Ground-state bootstrap of coupled anharmonic modes

On the whole of ℝ², with ħ = 1, H = ½(p_x² + p_y²) + V and
  V = −0.5x² + 0.1x⁴ + y² + 0.5y⁴ − 0.5x²y + 0.25x²y².
Bound the ground energy E₀ on both sides.

Bounds, including derived ones, are rounded outwards (lower ones down, upper ones up). Widths, growth factors and percentages come from the printed numbers, and keep two significant digits.

The ground state is invariant under x → −x. The partial derivatives of V are
  V_x = 0.4x³ + 0.5xy² − xy − x
  V_y = 0.5x²y + 2y³ − 0.5x² + 2y
Stationarity, ⟨[H, O]⟩ = 0, gives
  O = xp_x: ⟨p_x²⟩ = 0.4⟨x⁴⟩ + 0.5⟨x²y²⟩ − ⟨x²y⟩ − ⟨x²⟩
  O = yp_y: ⟨p_y²⟩ = 0.5⟨x²y²⟩ + 2⟨y⁴⟩ − 0.5⟨x²y⟩ + 2⟨y²⟩
  O = p_y: 0.5⟨x²y⟩ + 2⟨y³⟩ − 0.5⟨x²⟩ + 2⟨y⟩ = 0
So E₀ = ⟨ε⟩, with ε = 0.3x⁴ + 0.75x²y² + 1.5y⁴ − 1.25x²y − x² + 2y².

Every state has ⟨O†O⟩ ≥ 0, and the ground state also has ⟨O†[H, O]⟩ ≥ 0, as O cannot lower its energy. For O = ∂_x + W, with a polynomial W, these are ⟨P⟩ ≥ 0 and ⟨N⟩ ≥ 0, where
  P = xV_x + W² − W_x, N = ½V_xx − 2WV_x + 0.5|∇W|², and likewise in the other variables.

From below:
  O = ∂_x + 0.2x: P₁ = 0.4x⁴ + 0.5x²y² − x²y − 0.96x² − 0.2
  O = ∂_y − 0.1 + 1.8y − 0.2x² + 0.3y²: P₂ = 0.04x⁴ + 0.38x²y² + 2.09y⁴ − 1.22x²y + 1.08y³ + 0.04x² + 5.18y² − 0.96y − 1.79
  ε − 0.5P₁ − 0.5P₂ = 0.08x⁴ + 0.31x²y² + 0.455y⁴ − 0.14x²y − 0.54y³ − 0.54x² − 0.59y² + 0.48y + 0.995
This equals 0.07 + vᵀGv, where the positive pivots of G's Gaussian elimination show that it is a sum of squares:
  v = (y², x², y, 1), G = [0.455, 0.155, −0.27, −0.5; 0.155, 0.08, −0.07, −0.27; −0.27, −0.07, 0.41, 0.24; −0.5, −0.27, 0.24, 0.925], pivots ≈ 0.46, 0.027, 0.23, 0.0078
Hence E₀ ≥ 0.07.

From above:
  O = ∂_x + 0.9x: N₃ = −0.72x⁴ − 0.9x²y² + 1.8x²y + 2.4x² + 0.25y² − 0.5y − 0.095
  O = ∂_y + 2.3y: N₄ = −2.3x²y² − 9.2y⁴ + 2.3x²y + 0.25x² − 6.2y² + 3.645
  −ε − 0.42N₃ − 0.23N₄ − 0.07V_y = 0.0024x⁴ + 0.157x²y² + 0.616y⁴ − 0.07x²y − 0.14y³ − 0.0305x² − 0.679y² + 0.07y − 0.79845
This equals −1.01 + Σ vᵀGv:
  v = (y², x², y, 1), G = [0.616, 0.0375, −0.07, −0.35; 0.0375, 0.0024, −0.004, −0.02125; −0.07, −0.004, 0.021, 0.035; −0.35, −0.02125, 0.035, 0.21155], pivots ≈ 0.62, 1.2×10⁻⁴, 0.012, 0.011
  v = (xy, x), G = [0.082, −0.031; −0.031, 0.012], pivots ≈ 0.082, 2.8×10⁻⁴
Hence E₀ ≤ 1.01.

Give weight 1 to x and y and weight 2 to each momentum. Both conditions, for all O up to a total weight, and stationarity, for products of two such O, form a semidefinite program in the moments. Its least and greatest ⟨H⟩ bound E₀, and its duals are checked exactly. The width between the bounds is relative to the zero-point energy, E₀ − min V ≈ 1.60.

constraints | free moments | lower | upper | width | seconds
⟨V⟩ with position moments only | 8 | −0.9167 | none | — | 0.01
weight 2, without ⟨O†[H, O]⟩ ≥ 0 | 7 | 0.18 | none | — | 0.02
weight 2 (8 operators) | 10 | 0.18 | 0.98 | 0.50 | 0.03
weight 3 (16 operators) | 20 | 0.655 | 0.81 | 0.097 | 0.06
weight 4 (30 operators) | 30 | 0.68100 | 0.725 | 0.028 | 0.1
weight 5 (50 operators) | 48 | 0.6814255 | 0.68159 | 1.0×10⁻⁴ | 0.5
weight 6 (80 operators) | 65 | 0.68143187 | 0.68143216 | 1.8×10⁻⁷ | 3

Trial states give E₀ ≤ 0.713 (Hartree product) and E₀ ≤ 0.68143192 (44 oscillator states a variable). The bootstrap's upper bound passes the first at weight 5.

With constraints left out at weight 5, each bound's distance from the opposite end of the best interval, [0.68143187, 0.68143192], grows by the factor in brackets:

restriction | lower | upper
momenta appear in no product | 0.645 (×5700) | 0.86 (×1100)
no product of two momenta | 0.68100 (×67) | 0.727 (×290)
no O above weight 2 mixes variables | 0.6776 (×600) | 0.731 (×310)
⟨O†O⟩ only without momenta | 0.68105 (×59) | 0.6886 (×45)
⟨O†O⟩ only to weight 4 | 0.681375 (×8.9) | 0.6840 (×16)

The same constraints bound other means. The further columns are uncertified.

mean of | certified at weight 5 | a loose optimum at weight 2, without ⟨O†[H, O]⟩ ≥ 0 | Hartree product state
y | [0.17478, 0.17484] | 0.29 | 0.19
x² | [1.63204, 1.63257] | 2.892 | 1.56
y² | [0.28228, 0.28231] | 0.32 | 0.27
x²y² | [0.49291, 0.49309] | 0.93 | 0.43
x⁴ | [5.2802, 5.2827] | 8.363 | 4.82
p_x² | [0.29686, 0.29722] | 0.086 | 0.29

The loose optimum has ⟨x⁴⟩/⟨x²⟩² = 1.00, as if |x| took a single value, while the true ratio is in [1.981, 1.984]. The covariance of x² and y² is in [0.03201, 0.03240], so they are correlated. A Gaussian with variances 1 and 0.25, centred at (0, 0.13), gives E₀ ≤ 0.801, above the best upper bound by 7.5% of the zero-point energy.